Moment hierarchy for the spin-1 Heisenberg model on a 4/9-depleted simple cubic lattice, J = (1, 1, 1, 1)

Spins 1 sit on an infinite simple cubic lattice with 4/9 of its sites removed. Its 3D cell has five sites (A, B1, B2, C1, C2), and B1(−1,0,0) is B1 shifted by (−1,0,0) cells. Each cell's nine bonds form four symmetry classes:
class 1, J₁ = 1: A–B1, A–B1(−1,0,0), A–B2, A–B2(−1,0,0) (making one-dimensional strands)
class 2, J₂ = 1: B1–B2(0,0,−1), B1–B2(1,0,−1) (making chains)
class 3, J₃ = 1: A–C1, A–C2(0,1,0) (making three-site paths)
class 4, J₄ = 1: C1–C2 (making dimers)
H = Σ J Sᵢ·Sⱼ counts each bond once, with ħ = 1. Bound the ground-state energy per site, e.

Bounds and proved ranges are rounded outwards (lower ends down, upper ends up), and a tiny safety margin can shift even round values. Gaps and percentages come from the printed numbers.

Let c₁, c₂, c₃, c₄ be the means of ⟨S·S⟩ over each class. Then e = 0.8 c₁ + 0.4 c₂ + 0.4 c₃ + 0.2 c₄. Squares give a first bound. Their four-spin terms cancel by S×S = iS, and an unbonded pair is given its extreme S·S.
Let S be A's spin, and L₁ the sum over B1, B1(−1,0,0), B2, B2(−1,0,0) and L₃ the sum over C1, C2(0,1,0). For U = −6.7 S − 0.9 L₁ − L₃ + iS×(0.9 L₁ + L₃) and V = 6.7 + S·(0.9 L₁ + L₃),
  0 ≤ U†·U + V² = 134.67 + 33.75 S·L₁ + 37.2 S·L₃ + 2.43 L₁² + 5.4 L₁·L₃ + 3L₃².
On average S·L₁ = 4c₁, S·L₃ = 2c₃, L₁² ≤ 20, L₁·L₃ ≤ 8 and L₃² ≤ 6, so 135c₁ + 74.4 c₃ ≥ −244.47.
Let S be B1's spin, and L₁ the sum over A, A(1,0,0) and L₂ the sum over B2(0,0,−1), B2(1,0,−1). For U = −4.4 S − 0.7 L₁ − L₂ + iS×(0.7 L₁ + L₂) and V = 4.4 + S·(0.7 L₁ + L₂),
  0 ≤ U†·U + V² = 58.08 + 17.01 S·L₁ + 23.4 S·L₂ + 1.47 L₁² + 4.2 L₁·L₂ + 3L₂².
On average S·L₁ = 2c₁, S·L₂ = 2c₂, L₁² ≤ 6, L₁·L₂ ≤ 4 and L₂² ≤ 6, so 34.02 c₁ + 46.8 c₂ ≥ −101.7.
Let S be C1's spin, and L₃ the spin of A and L₄ the spin of C2. For U = −2.5 S − 0.6 L₃ − L₄ + iS×(0.6 L₃ + L₄) and V = 2.5 + S·(0.6 L₃ + L₄),
  0 ≤ U†·U + V² = 18.75 + 7.92 S·L₃ + 12S·L₄ + 1.08 L₃² + 3.6 L₃·L₄ + 3L₄².
On average S·L₃ = c₃, S·L₄ = c₄, L₃² = 2, L₃·L₄ ≤ 1 and L₄² = 2, so 7.92 c₃ + 12c₄ ≥ −30.51.
Multiplying by 0.003772, 0.008547 and 0.01507 and adding gives e ≥ −2.25116 + R, with the remainder R = 0.00002 c₁ + 0.0000004 c₂ + 0.000009 c₃ + 0.01916 c₄ (rounded away from zero). Since c₁ ≥ −2, c₂ ≥ −2, c₃ ≥ −2 and c₄ ≥ −2, R ≥ −0.03838. So e ≥ −2.2896.

Any state bounds e from above. These repeat a unit along the given cell vectors, perhaps with commuting or disjoint gates on top, so that interval arithmetic can evaluate them on the infinite lattice.
optimized unit | repeated by | e ≤
ten unentangled spins | (1,1,−1) (1,0,0) (0,1,1) | −1.8 + 10⁻⁶
ten spins with 18 commuting gates exp(−iθSᶻSᶻ), one a bond, in local axes | (1,1,−1) (1,0,0) (0,1,1) | −2.0483
two 10-site clusters | (2,0,0) (1,1,−1) (1,−1,−1) | −1.9776
two 10-site clusters joined by four 3-site and four 2-site gates | (2,0,0) (1,1,−1) (0,1,1) | −2.0572

The matrix ⟨P†Q⟩ over any list of operators is positive semidefinite in every state. A ground state averaged over symmetries keeps its energy, so entries can be equated under translations and 8 point operations, and many vanish or coincide by spin symmetries and time reversal. Optimizing over the remaining entries, or moments, is a semidefinite program, whose dual certificate is verified in interval arithmetic. Lists are centred on A, B1 and C1, with 1 included, and reach is the sum of an operator's sites' distances from the centre, in bonds. For example, with A, B1, C1 as sites 0 to 2, the matrix's real part, summed over components, includes
P \ Q | S₀ | S₁ | S₂ | iS₀×S₁ | iS₀×S₂
S₀ | 2 | c₁ | c₃ | −c₁ | −c₃
S₁ | c₁ | 2 | ⟨S₁·S₂⟩ | c₁ | 0
S₂ | c₃ | ⟨S₁·S₂⟩ | 2 | 0 | c₃
iS₀×S₁ | −c₁ | c₁ | 0 | 4 − c₁ − ⟨(S₀·S₁)²⟩ | 2⟨S₁·S₂⟩ − Re⟨(S₀·S₁)(S₀·S₂)⟩
iS₀×S₂ | −c₃ | 0 | c₃ | 2⟨S₁·S₂⟩ − Re⟨(S₀·S₁)(S₀·S₂)⟩ | 4 − c₃ − ⟨(S₀·S₂)²⟩

rung | operators added (how many at each centre) | moments | e ≥ | relative gap to −2.0572 | uncertified c₁, c₂, c₃, c₄ | seconds
1 | Sᵢ to reach 1 (7+5+3) | 13 | −3.6001 | 75% | −2.00, −2.00, −2.00, −2.00 | <0.1
2 | Sᵢ to reach 3 (35+39+23) | 124 | −3.6001 | 75% | −2.00, −2.00, −2.00, −2.00 | <0.1
3 | Sᵢ·Sⱼ on bonds to reach 5 (46+50+26) | 336 | −3.6001 | 75% | −2.00, −2.00, −2.00, −2.00 | 0.1
4 | Sᵢ×Sⱼ on bonds to reach 3 (20+20+8) | 446 | −2.1954 | 6.7% | −1.14, −1.24, −1.17, −1.57 | 0.2
5 | rank-2 SᵢSⱼ on bonds to reach 3 (20+20+8) | 446 | −2.1953 | 6.7% | −1.14, −1.24, −1.17, −1.57 | 0.2
6 | products of spins two steps apart to reach 2 (75+54+21) | 1109 | −2.1434 | 4.2% | −1.10, −1.24, −1.11, −1.60 | 1
7 | three-spin products to reach 2 (60+24+4) | 1300 | −2.1404 | 4.0% | −1.10, −1.24, −1.11, −1.59 | 2
8 | Sᵢ to reach 5 (139+129+105); Sᵢ·Sⱼ on bonds to reach 7 (104+92+64); Sᵢ×Sⱼ on bonds to reach 5 (46+50+26); rank-2 SᵢSⱼ on bonds to reach 5 (46+50+26) | 4140 | −2.1230 | 3.2% | −1.10, −1.23, −1.10, −1.57 | 21
Rank 2 is the symmetric traceless part of the tensor product, and pairs two steps apart get all three products. Three-spin products live on connected triples, as Sᵢ(Sⱼ·Sₖ) and Sᵢ·(Sⱼ×Sₖ). The levels of a two-arm star require 2c₃ ≥ −3, but rungs 1, 2 and 3 have −4.00, −4.00 and −4.00. Rung 4 has −2.34.

Starting from rung 7's −2.1404, each group of operators is either dropped or extended by one shell, and the extensions' gains were used to choose rung 8:
operators | e ≥ if dropped | next reach (how many) | moments | e ≥ if extended
Sᵢ | −2.2271 | 4 (81+69+49) | 1975 | −2.1304
Sᵢ·Sⱼ on bonds | −2.1568 | 7 (104+92+64) | 1855 | −2.1403
Sᵢ×Sⱼ on bonds | −2.2052 | 5 (46+50+26) | 1918 | −2.1314
rank-2 SᵢSⱼ on bonds | −2.1404 | 5 (46+50+26) | 1918 | −2.1404
products of spins two steps apart | −2.1658 | 4 (201+228+93) | 3151 | −2.1329
three-spin products | −2.1434 | 3 (116+88+28) | 2260 | −2.1382
Dropping Sᵢ costs most, 0.0867 or 104% of that rung's gap. Of the extensions that were run, that of Sᵢ gains most, 0.01 or 12% of that rung's gap.

Rung 8 raises the −2.2896 worked out above to −2.1230, with a separate certificate that isn't printed. So −2.1230 ≤ e ≤ −2.0572, which is 0.2572 to 0.3230 below the unentangled state's −1.8. Quantum Monte Carlo on 1200 sites at temperature 1/20 gives an uncertified −2.0904 ± 0.0004, 50% of the way from the lower bound to the upper. Minimizing and maximizing a mean under rung 7 and e ≤ −2.0572 bounds it too.
symmetry-averaged mean | rung 8, uncertified | best trial state | proved range
c₁ | −1.097 | −1.038 | −1.219 to −0.859
c₂ | −1.225 | −1.203 | −1.373 to −0.955
c₃ | −1.101 | −1.109 | not run
c₄ | −1.575 | −1.512 | −1.898 to −1.011
S·S on A–A(1,0,0) (2 steps) | 0.858 | not run | ≥ 0.283
S·S on A–B2(0,0,−1) (2 steps) | 0.904 | not run | ≥ 0.545
S·S on A–C1(1,0,0) (3 steps) | −0.778 | not run | −1.200 to 0.009
S·S on A–A(0,0,1) (3 steps) | −0.815 | not run | not run
S·S on A–C1(0,0,1) (4 steps) | 0.769 | not run | not run

At other values of J₄, rung 7 and a state with commuting gates, its repeating unit and angles chosen afresh for each row, give these bounds, beside the rung's uncertified means:
J₄ | e ≥ | e ≤ | relative gap | c₁ | c₂ | c₃ | c₄ | S·S on A–A(1,0,0)
0.25 | −1.9176 | −1.8520 | 3.5% | −1.09 | −1.24 | −1.21 | −1.34 | 0.87
0.5 | −1.9875 | −1.9126 | 3.9% | −1.09 | −1.24 | −1.18 | −1.45 | 0.87
0.75 | −2.0621 | −1.9787 | 4.2% | −1.10 | −1.24 | −1.15 | −1.53 | 0.87
1.25 | −2.2213 | −2.1204 | 4.8% | −1.11 | −1.24 | −1.07 | −1.64 | 0.87
1.5 | −2.3044 | −2.1943 | 5.0% | −1.11 | −1.24 | −1.04 | −1.68 | 0.87
2 | −2.4755 | −2.3454 | 5.5% | −1.12 | −1.24 | −0.98 | −1.74 | 0.88